Diffusion coefficient of an exclusion process with longer or concerted jumps

Each site of an infinite chain is empty (0) or holds a particle (1). Strings of adjacent sites change at these rates:
0101 ⇌ 0011: 4 both ways
1100 ⇌ 1010: 4 both ways
1101 ⇌ 1011: 1 both ways
1010 ⇌ 0101: 1 both ways
In equilibrium the sites are independent, and 0, 1 have probabilities 1/2, 1/2. Particles are conserved, so there is no gap: if nothing else is conserved, hydrodynamics predicts that a wave of small wave number k relaxes at the rate Dk². Bound the Green–Kubo coefficient D.

Bounds are rounded outwards (lower ones down, upper ones up). Percentages come from the printed bounds, and the one after “at least” is rounded down.

The density is 1/2, and the particle number's variance per site is χ = 1/4. By the Varadhan–Spohn formula, Dχ is the infimum of ΣPc(d + δG)². The sum is over the forward moves, of probability P, rate c and particle displacement d, and δG is the change in any weighted count G of local patterns. G = 0 gives Dχ ≤ (1/16)(4) + (1/16)(4) + (1/16) + (1/16)(4) = 13/16, so D ≤ 13/4.

Upper bounds. Let N count a pattern, with * for any site. Scaling one count optimally removes b²/A, where b = ΣPc·d·δG and A = ΣPc·δG². For G = N(1*11) − N(11*1), the flux Pc splits by (d, δG) as (1, −1): 9/32, (1, 0): 57/256, (1, 1): 7/128, (1, 2): 1/256, (2, 0): 9/256, (2, 1): 3/128, (2, 2): 1/256. The distinct gains from a pattern of up to 4 sites that contains no 0, alone or less its mirror image:
G | b | A | D ≤
N(1*11) | −5/64 | 1/4 | 3.153
N(1*11) − N(11*1) | −5/32 | 25/64 | 3.000

Lower bounds. Take other reversible rates a, of either sign, on the same moves, such that forward minus backward rates in a window equal h(window less its last site) − h(window less its first). Then ΣPa·δG = 0 for every G, and Cauchy–Schwarz gives Dχ ≥ (ΣPad)²/Σ(Pa²/c).
With each rule padded to 4 sites, take a = 4 for 0101→0011, 4 for 1100→1010, 3 for 1101→1011, 5 for 1010→0101. Then h = 4[*11] + [1*1] + 4[11*] − 5[111], where brackets test a pattern. So Dχ ≥ (21/16)²/(21/8), and D ≥ 21/8.
With each rule padded to 6 sites, take a = 11 for 001010→000110, 8 for 001011→000111, 11 for 101010→100110, 8 for 101011→100111, 11 for 011000→010100, 11 for 011001→010101, 8 for 111000→110100, 8 for 111001→110101, 9 for 011010→010110, 6 for 011011→010111, 6 for 111010→110110, 3 for 111011→110111, 10 for 010100→001010, 10 for 010101→001011, 10 for 110100→101010, 10 for 110101→101011. Then h = 11[**11*] − 3[**111] − [*1*1*] + 3[*1*11] + 11[*11**] − 13[*111*] + 3[11*1*] − 3[111**]. So Dχ ≥ (45/16)²/(747/64), and D ≥ 225/83.

Optimizing over all patterns, or all such rates, within a window:
sites | independent choices of a | D ≥ | D ≤ | seconds
2 | – | – | 3.250 | <0.01
3 | – | – | 3.250 | <0.01
4 | 2 | 2.625 | 3.000 | 0.01
5 | – | – | 2.998 | 0.02
6 | 4 | 2.711 | 2.974 | 0.05
7 | – | – | 2.970 | 0.3
8 | 10 | 2.926 | 2.966 | 1
10 | 34 | 2.941 | – | 1

So 2.941 ≤ D ≤ 2.966, a width of 0.84% of the upper bound. The uncorrelated estimate G = 0 is too high by at least 9.5%. With the same rates at other densities (a on 8 sites, G on 7):
density | bound from G = 0 | D ≥ | D ≤
1/10 | 1.090 | 1.052 | 1.054
1/4 | 2.313 | 2.140 | 2.157
3/4 | 2.813 | 2.629 | 2.650
9/10 | 1.890 | 1.848 | 1.851